Four protons and four neutrons in the 0d5/2 shell with an attraction in J = 1 pairs alone: bounds on the lowest I = 4, T = 0 level

Four protons and four neutrons occupy one j = 5/2 orbit, a finite basis of 12 states. In MeV,
H = −n₁,
where n_J counts the pairs of angular momentum J = 0, …, 5 (isospin 1 for even J, 0 for odd). The lowest level thus has as many J = 1 pairs as its quantum numbers permit. Bound E, the lowest of the three levels with total spin I = 4 and isospin T = 0.

After allowing for any numerical error, bounds are rounded outwards (lower ones down, upper ones up). Gaps and percentages come from the printed numbers.

⟨H⟩ depends only on the mean n_J ≥ 0, so minimizing it under any conditions that every state obeys bounds E from below. There are 8·7/2 = 28 pairs, so E ≥ 28·(−1) = −28. Written as a sum over pairs, T² fixes Y = n₀ + n₂ + n₄ at T(T + 1)/2 + 3·8·6/8 = 18. Likewise I² fixes X = 2 n₁ + 6 n₂ + 12 n₃ + 20 n₄ + 30 n₅ at I(I + 1) + 8·6·j(j + 1) = 20 + 420 = 440. These sum rules give −7.86, at n₁ = 55/7, n₄ = 18 and n₅ = 15/7.

The square of the rank-k multipole operator (k = 2, …, 5) can't be negative. Recoupled into pairs, it is G_k = 8 + 2 Σ R_k(J) n_J ≥ 0, with R_k(J) = −6(−1)^J{5/2 5/2 J; 5/2 5/2 k} (a 6j symbol). The isovector one (k ≥ 1) is G′_k = 24 + 2 (Σ_(J even) − 3 Σ_(J odd)) R_k(J) n_J ≥ 0. The four holes form pairs too. In a channel of w = 2J + 1 (singlet) or 3(2J + 1) (triplet) states, reordering the operators counts h_J = n_J + w(1 − 2·8/12) ≥ 0 of them, so n₀ ≥ 1, n₁ ≥ 1, n₂ ≥ 5, n₃ ≥ 7/3, n₄ ≥ 9 and n₅ ≥ 11/3. The SO(5) quasi-spin Casimir gives n₀ = [(8 − v)(10 − v)/4 + t(t + 1)]/6 at seniority v and reduced isospin t. State counting allows (v, t) = (2, 1) and (4, 0), with n₀ = 7/3 and 1, so n₀ ≤ 7/3.

Of these 16 inequalities the minimum violates eight. Each step imposes the violated one that raises the bound most. Only the closest runners-up are named, and bounds come from the unrounded minima.
1. G′₅ = 24 − (462 n₀ + 990 n₁ + 165 n₂ + 165 n₃ + 11 n₄ + 3 n₅)/231 is −10.6 there. Imposing G′₅ ≥ 0 gives E ≥ −4.54, at n₁ ≈ 4.54, n₃ ≈ 5.16, n₄ = 18 and n₅ ≈ 0.299. In its place, G′₂ (which was −30) would give −4.58, G₃ (which was −13) would give −4.93 and n₂ ≥ 5 would give −5.36.
2. Imposing n₀ ≥ 1 gives E ≥ −4.18, at n₀ = 1, n₁ ≈ 4.17, n₃ ≈ 4.62, n₄ = 17 and n₅ ≈ 1.21. In its place, G₃ (which was −7.2) would give −4.35, n₂ ≥ 5 would give −4.35 and n₅ ≥ 11/3 would give −4.37.
3. G₃ = 8 − (210 n₀ + 66 n₁ − 87 n₂ − 79 n₃ + 95 n₄ − 25 n₅)/105 is −8.24 there. Imposing G₃ ≥ 0 gives E ≥ −3.95, at n₀ = 1, n₁ = 217/55, n₂ = 454/77, n₃ ≈ 0.388, n₄ = 855/77 and n₅ = 17/3. In its place, n₂ ≥ 5 would give −3.98.
4. G′₂ = 24 + (70 n₀ − 138 n₁ + 7 n₂ + 87 n₃ − 35 n₄ − 75 n₅)/35 is −10.7 there. Imposing G′₂ ≥ 0 gives E ≥ −3.06, at n₀ = 1, n₁ = 107/35, n₂ = 67/14, n₃ = 79/30, n₄ = 171/14 and n₅ = 181/42. In its place, n₃ ≥ 7/3 would give −3.18.
5. Imposing n₂ ≥ 5 gives E ≥ −3.00, at n₀ = 1, n₁ = 3, n₂ = 5, n₃ = 23/9, n₄ = 12 and n₅ = 40/9.
Now all 16 hold, and G′₅ and G₃ are no longer tight. The linear program's multipliers give a certificate, in which no term after the first is negative in this sector. Using Σ n_J = 28,
H = −3 + (5/21) h₀ + (1/9) G′₂ + (4/15) h₂ + (10/63) (Y − 18) + (1/35) (X − 440) ≥ −3.
Leaving out one group at a time, the linear program falls to −3.37 without the hole pairs and to −3.15 without the G′_k, and can spare seniority, the even-rank G_k or the odd-rank G_k.

Trial states in this sector bound E from above. One of greatest G₂, with n_J ≈ 1.87, 1.57, 6.23, 2.86, 9.90, 5.57, gives E ≤ −1.57. The best I = 4, T = 0 vector in 14 determinants (10 ms), with n_J ≈ 1.05, 2.24, 6.03, 2.89, 10.92, 4.88, gives E ≤ −2.23. The best vector's excess of 0.77 MeV over −3.00 comes from the certificate's terms (multiplier times value in the unrounded state), led by (1/9)·4.30 for G′₂ (62%) and (4/15)·1.03 for h₂ (36%).

For O of the form a†a†a† (T1) or a†a†a (T2), the three-body terms of O†O + OO† ≥ 0 cancel, which leaves 25 matrix conditions on the n_J, of size ≤ 6. Step 5 violates eight, above all T2 at rank 1/2 and isospin 1/2. That one implies −87 n₀ − 138 n₁ + 132 n₂ + 227 n₃ − 79 n₄ − 15 n₅ ≥ 0, where step 5 has −276, and this cut alone gives −2.51. With all 25, a minimum (uncertified) has n_J ≈ 1.00, 2.45, 5.61, 2.93, 11.39, 4.62.
conditions | E ≥ | gap | time
sum rules | −7.86 | 704% | <1 ms
linear program | −3.00 | 96% | 2 ms
+ T1 | −3.00 | 96% | 20 ms
+ T2 | −2.46 | 29% | 50 ms
Gaps to the upper bound are shares of the 0.80 MeV of binding below −1.43, the mean energy of all T = 0 states. So −2.46 ≤ E ≤ −2.23 MeV, with the lower bound from the T2 row, whose own certificate isn't printed.

Nearby spins have these numbers of levels, two lower bounds and upper bound.
I | levels | linear program | + T1, T2 | E ≤
0 | 2 | −3.57 | −2.86 | −2.11
2 | 3 | −3.40 | −2.84 | −2.74
3 | 1 | −3.23 | −2.68 | −1.71
4 | 3 | −3.00 | −2.46 | −2.23
5 | 1 | −2.72 | −2.18 | −1.19
6 | 2 | −2.36 | −1.85 | −1.71
8 | 1 | −1.29 | −1.01 | −0.99
The lowest T = 0 level lies at or below −2.74. Run on all 7 possible spins, the linear program leaves I ≤ 4 for it, the least bound among the rest being −2.72 at I = 5. Adding T1 and T2 leaves I = 0 or 2, the least bound among the rest being −2.68 at I = 3.